Delsarte–Yudin and Cohn–Woo three-point bounds for 17 particles on the sphere S² with the Gaussian core exp(−2.5r²)

N = 17 classical particles lie on the unit sphere in ℝ³, and r is the chord between two. The energy E sums exp(−2.5r²) over all 136 pairs, and E₀ is its minimum.

Bounds are rounded outwards (lower ones down, upper ones up). The percentages that pairs and triples leave or close come from the printed bounds.

With t = x·y = 1 − r²/2, a pair has f(t) = exp(5t − 5). The zonal polynomials of S² are P₁ = t, P₂ = (3t² − 1)/2, P₃ = (5t³ − 3t)/2, P₄ = (35t⁴ − 30t² + 3)/8, P₅ = (63t⁵ − 70t³ + 15t)/8, P₆ = (231t⁶ − 315t⁴ + 105t² − 5)/16, … By the addition theorem, each structure factor S_k = 1 + (2/17) Σ_pairs P_k(t) is a sum of squares. For h = Σ c_k P_k,
E = 144.5 c₀ − 8.5 h(1) + Σ_pairs (f − h) + 8.5 Σ_(k≥1) c_k S_k,
so E₀ ≥ 144.5 c₀ − 8.5 h(1) if h ≤ f and c₁, c₂, … ≥ 0.

Where should h touch f? The uniform moments are ⟨t^j⟩ = 0, 1/3, 0, 1/5, 0, 1/7, 0, … If S₁ to S_m vanished, a particle's 16 partners would have Σ t^j = 17⟨t^j⟩ − 1 = −1, 14/3, −1, 12/5, −1, 10/7, −1, … up to j = m. Rule m, the Gauss or Radau quadrature for these sums, puts w partners at each root t of a polynomial. As f's derivatives are nonnegative, its Hermite interpolant there is an h ≤ f. Each has c_k ≥ 0, and proves E₀ ≥ 8.5 Σ w f. The last column is the rule's own 1 + Σ w P_(m+1)(t), which no real configuration can make negative. All entries are calculated from the unrounded t and w.
m | polynomial | t (w) | f(t) | lower bound | S_(m+1)
1 | 16t + 1 | −1/16 (16) | 0.004930 | 0.67 | −6.9
2 | (t + 1)(45t − 11) | −1 (3.95), 0.244 (12.05) | 4.540×10⁻⁵, 0.02287 | 2.34 | −6.9
3 | 39t² + 6t − 11 | −0.614 (7.78), 0.460 (8.22) | 0.0003135, 0.06711 | 4.70 | −4.1
4 | (t + 1)(55t² − 10t − 11) | −1 (1.68), −0.365 (7.84), 0.547 (6.48) | 4.540×10⁻⁵, 0.001084, 0.1040 | 5.797 | −3.2
5 | 40t³ + 15t² − 18t − 3 | −0.814 (3.91), −0.155 (6.68), 0.594 (5.41) | 0.0001148, 0.003105, 0.1316 | 6.236 | −0.70
6 | (t + 1)(175t³ + 45t² − 75t − 9) | −1 (0.53), −0.742 (3.92), −0.116 (6.28), 3/5 (5.27) | 4.540×10⁻⁵, 0.0001653, 0.003780, 0.1353 | 6.2702 | 3.6
At m = 7, 35t⁴ + 140t³ + 30t² − 60t − 9 has a root outside (−1, 1). Rule 6 has S₈ = 4.5, S₉ = −2.5, S₁₀ = 0.65, S₁₁ = 0.44, S₁₂ = 0.89. Imposing S_k ≥ 0 up to k = 22 gives 6.2811.

For an explicit h of degree 5, round the nodes to −0.8, −0.8, −0.2, −0.2, 0.6, 0.6 (doubled where h is tangent). Calculated unrounded and shown to 5 decimals, f's divided differences are
order 0: 0.00012, 0.00012, 0.00248, 0.00248, 0.13534, 0.13534
order 1: 0.00062, 0.00393, 0.01239, 0.16607, 0.67668
order 2: 0.00551, 0.01411, 0.1921, 0.63826
order 3: 0.01433, 0.12713, 0.5577
order 4: 0.08057, 0.30755
order 5: 0.16213
h = 0.00012 + 0.00062(t + 0.8) + 0.00551(t + 0.8)² + 0.01433(t + 0.8)²(t + 0.2) + 0.08057(t + 0.8)²(t + 0.2)² + 0.16213(t + 0.8)²(t + 0.2)²(t − 0.6)
= 0.00555 + 0.022t + 0.06114t² + 0.19493t³ + 0.30755t⁴ + 0.16213t⁵
= 0.08744 + 0.20844 P₁ + 0.2165 P₂ + 0.15003 P₃ + 0.0703 P₄ + 0.02059 P₅.
Here f − h = (t + 0.8)²(t + 0.2)²(t − 0.6)² f⁽⁶⁾(ξ)/720 ≥ 0, h(1) = 0.7533 and E₀ ≥ 6.23.

Could real particles follow rule 6? Call its shells A, B, C, D. The polynomials ℓ_a = Σ ℓ_ak P_k that are 1 on shell a and 0 on the others are −0.0938 − 0.4688 P₁ − 0.4688 P₂ − 1.0938 P₃, 0.4723 + 0.213 P₁ + 1.5837 P₂ + 1.843 P₃, 0.1626 − 0.7487 P₁ − 1.921 P₂ − 1.0097 P₃, 0.4588 + 1.0045 P₁ + 0.8061 P₂ + 0.2604 P₃. Sums of their products would be uniform averages, so a pair in shell c, at t, would carry 17 Σ ℓ_ak ℓ_bk P_k(t)/n_k − ℓ_a(1)δ_bc − ℓ_b(1)δ_ac triangles with the other sides a and b, where n_k = 1, 3, 5, 7 counts harmonics. The table uses the unrounded t and ℓ, and takes each triangle on one of its sides.
ab on c | Gram determinant | count
AA on A | −4 | 0.996
AB on A | −3.033 | −1.928
AC on A | −1.245 | 1.649
AD on A | −0.16 | −1.186
BB on A | −2.2 | 3.814
BC on A | −0.735 | −3.615
BD on A | −0.02 | 5.646
CC on A | −0.053 | 7.344
CD on A | −0.235 | 0.904
DD on A | −1.44 | −0.094
BB on B | −1.465 | −1.086
BC on B | −0.24 | 1.713
BD on B | 0.2 | 1.773
CC on B | 0.404 | 2.4
CD on B | 0.18 | 2.659
DD on B | −0.804 | 0.072
CC on C | 0.957 | 1.514
CD on C | 0.629 | 1.65
DD on C | 0.183 | 1.886
DD on D | 0.352 | 1.979
The count is negative for AB on A, AD on A, BC on A, DD on A and BB on B. The count is positive, although a negative determinant forbids the triangle, for AA on A, AC on A, BB on A, BD on A, CC on A, CD on A, BC on B and DD on B.

For three distinct particles x, y, z let u = x·y, v = x·z, p = y·z − uv and q = (1 − u²)(1 − v²). The zonal polynomials of the azimuths about x become Q₀ = 1, Q₁ = p, Q₂ = 2p² − q, Q₃ = 4p³ − 3pq, Q₄ = 8p⁴ − 8p²q + q², Q₅ = 16p⁵ − 20p³q + 5pq², … Averaged over triples, M_k[i, j] = 15⟨u^i v^j Q_k⟩ + ⟨u^(i+j) (1 − u²)^k⟩ is positive semidefinite, by the same addition theorem, and the Gram determinant requires q ≥ p². A semidefinite program adds this up to total degree D, and interval arithmetic verifies its bound.
D | moments | nearest shells t (w) with w > 0.06, uncertified | lower bound | seconds
12 | 101 | …, −0.57 (0.4), −0.23 (4), 0.01 (2.7), 0.59 (3.9), 0.64 (1.3) | 6.2854 | 1.2
14 | 146 | …, −0.37 (1.1), −0.23 (2.7), −0.02 (3.1), 0.53 (1.6), 0.62 (3.8) | 6.3014 | 3.2
16 | 203 | …, −0.72 (2), −0.28 (3.6), −0.02 (3.3), 0.53 (2), 0.63 (3.3) | 6.3078 | 8.6
At D = 14 and 16 the partners aren't all resolved into sharp shells. Each t is a group's mean, and the rms spread about the means is 0.02 and 0.05.

The best of 1000 numerical descents has, numerically, the point group C2v, 7 kinds of site and the Delaunay coordinations 5 (×12), 6 (×5), with t from −1 to 0.644. Its verified energy gives 6.3078 ≤ E₀ ≤ 6.3422. Pairs alone leave 0.96% of the upper bound. Triples close 7.0% of that at D = 12, 33.2% at D = 14 and 43.7% at D = 16, leaving 0.54%.

At D = 14 the gain over pairs (uncertified) falls to 94% without q ≥ p², 5% without M₁, 52% without M₂, 62% without M₃, 93% without M₄ and 85% without M₅. It stays above 95% without M₀. These tests don't cover the other constraints. At D = 16, S₁ to S₁₀ are 0, 0.00047, 0.00060, 0.00094, 0.00078, 0.19, 4.1, 1.9, 0.20, 0.046 in the relaxed optimum (where 0 means under 10⁻⁴) and 9.0×10⁻¹¹, 3.1×10⁻⁵, 1.4×10⁻⁵, 0.0037, 0.096, 0.23, 3.8, 1.9, 0.0013, 0.89 in the trial. On the trial, the certificate's slack comes from penalized triangles (39%), M₄ (24%), M₂ (15%), M₀ (10%) and smaller terms (12%).